Consistent marginals for a spin-½ chain with XYY, ZX and ZZ terms

Each site n ∈ ℤ has a spin ½, with Pauli matrices Xₙ, Yₙ, Zₙ, and

H = Σₙ [−XₙYₙ₊₁Yₙ₊₂ + ZₙXₙ₊₁ − 0.5 ZₙZₙ₊₁].

Bound the ground-state energy per site, e, by requiring a cluster's density matrix to look translation invariant.

Gaps and percentages come from the printed, rounded numbers, unless stated otherwise.

On sites 1, 2, 3, sharing each term equally among its copies gives

K = −X₁Y₂Y₃ + (1/2) (Z₁X₂ + Z₂X₃) − (1/4) (Z₁Z₂ + Z₂Z₃),

whose translates add up to H. The lowest of the 8 levels of K is −1.9511. The lowest is a root of 16λ⁴ + 64λ³ + 76λ² + 24λ + 1. So e ≥ −1.952 (bounds are verified and rounded outwards). Averaged over translations, the true state has the same reduced density matrix (marginal) on sites 1, 2 and on 2, 3, and minimizing ⟨K⟩ under that condition raises the bound to −1.828. To see what matters, each row below requires one more operator to have the same mean on all its copies in the cluster. Each was picked for its gain and simplicity, from up to 13 tried at that step.

operator | copies' means in the previous optimal density matrix | e ≥ | part of the full gain so far | lost if only this row is dropped (from unrounded values)
ZₙZₙ₊₁ | 0.85, 0.38 | −1.867 | 69% | 7%
XₙXₙ₊₁ | 0.00, 0.34 | −1.867 | 69% | 30%
XₙZₙ₊₁ | 0.00, −0.58 | −1.833 | 96% | 30%
ZₙXₙ₊₁ | −0.52, −0.66 | −1.829 | 99% | 3%

The multipliers of these conditions add terms that cancel between translates. Rounded, they give the certificate

K′ = −X₁Y₂Y₃ + 0.56 Z₁X₂ + 0.44 Z₂X₃ − 0.16 Z₁Z₂ − 0.34 Z₂Z₃ − 0.12 X₁X₂ + 0.12 X₂X₃ + 0.1 X₁Z₂ − 0.1 X₂Z₃.

The lowest of the 8 levels of K′ is −1.8337. So e ≥ −1.834. The last row's −1.829 uses the multipliers before rounding, and the full −1.828 uses all the conditions, in separate certificates.

Matrix-product states of bond dimension χ give e ≤ −1.101 (χ = 2), −1.168 (χ = 4), −1.186 (χ = 8) and −1.188 (χ = 16 to 32). The best product state found has −0.809, so the correlation energy is about 0.379. The table's three lower bounds impose no condition, equal means for the terms of H, and equal marginals. The gap from the third to −1.188 is given relative to the correlation energy.

cluster | states | no condition | terms of H | marginals | gap | time
1, 2, 3 | 8 | −1.952 | −1.867 | −1.828 | 169% | 0.3 s
1…4 | 16 | −1.521 | −1.447 | −1.386 | 52% | 0.02 s
1…5 | 32 | −1.398 | −1.357 | −1.289 | 27% | 0.03 s
1…6 | 64 | −1.394 | −1.322 | −1.261 | 19% | 0.1 s
1…7 | 128 | −1.352 | −1.287 | −1.232 | 12% | 3 s

Hence −1.232 ≤ e ≤ −1.188. The lower bound comes from the marginals on sites 1…7, by a separate certificate that is not printed. On sites 1…7, operators outside H close 56% of the gap left at −1.287.

uncertified mean | optimum on 3 spins | on 7 | trial state
XₙYₙ₊₁Yₙ₊₂ | 0.995 | 0.491 | 0.457
ZₙXₙ₊₁ | −0.598 | −0.543 | −0.537
ZₙZₙ₊₁ | 0.467 | 0.394 | 0.388
XₙXₙ₊₁ | 0.052 | 0.088 | 0.100
XₙZₙ₊₁ | −0.066 | −0.091 | −0.092

The optimum has entropy 0.88 bits on sites 1, 2, 3 but 1.52 on 1, 2, a drop that no translation-invariant state can have. On 1…7 the drop is 0.28 bits.

With coefficient g on O = ZₙZₙ₊₁, equal marginals within sites 1…6 and freshly optimized trial states with χ ≤ 16 give:

g | e ≥ | e ≤ | product state | gap | ⟨O⟩ at the optimum | in the trial state
−0.25 | −1.173 | −1.109 | −0.640 | 14% | 0.244 | 0.237
−0.5 | −1.261 | −1.188 | −0.809 | 19% | 0.433 | 0.388
−0.75 | −1.380 | −1.301 | −1.000 | 26% | 0.516 | 0.513
−1 | −1.519 | −1.443 | −1.207 | 32% | 0.597 | 0.619
−1.5 | −1.895 | −1.808 | −1.651 | 55% | 0.824 | 0.823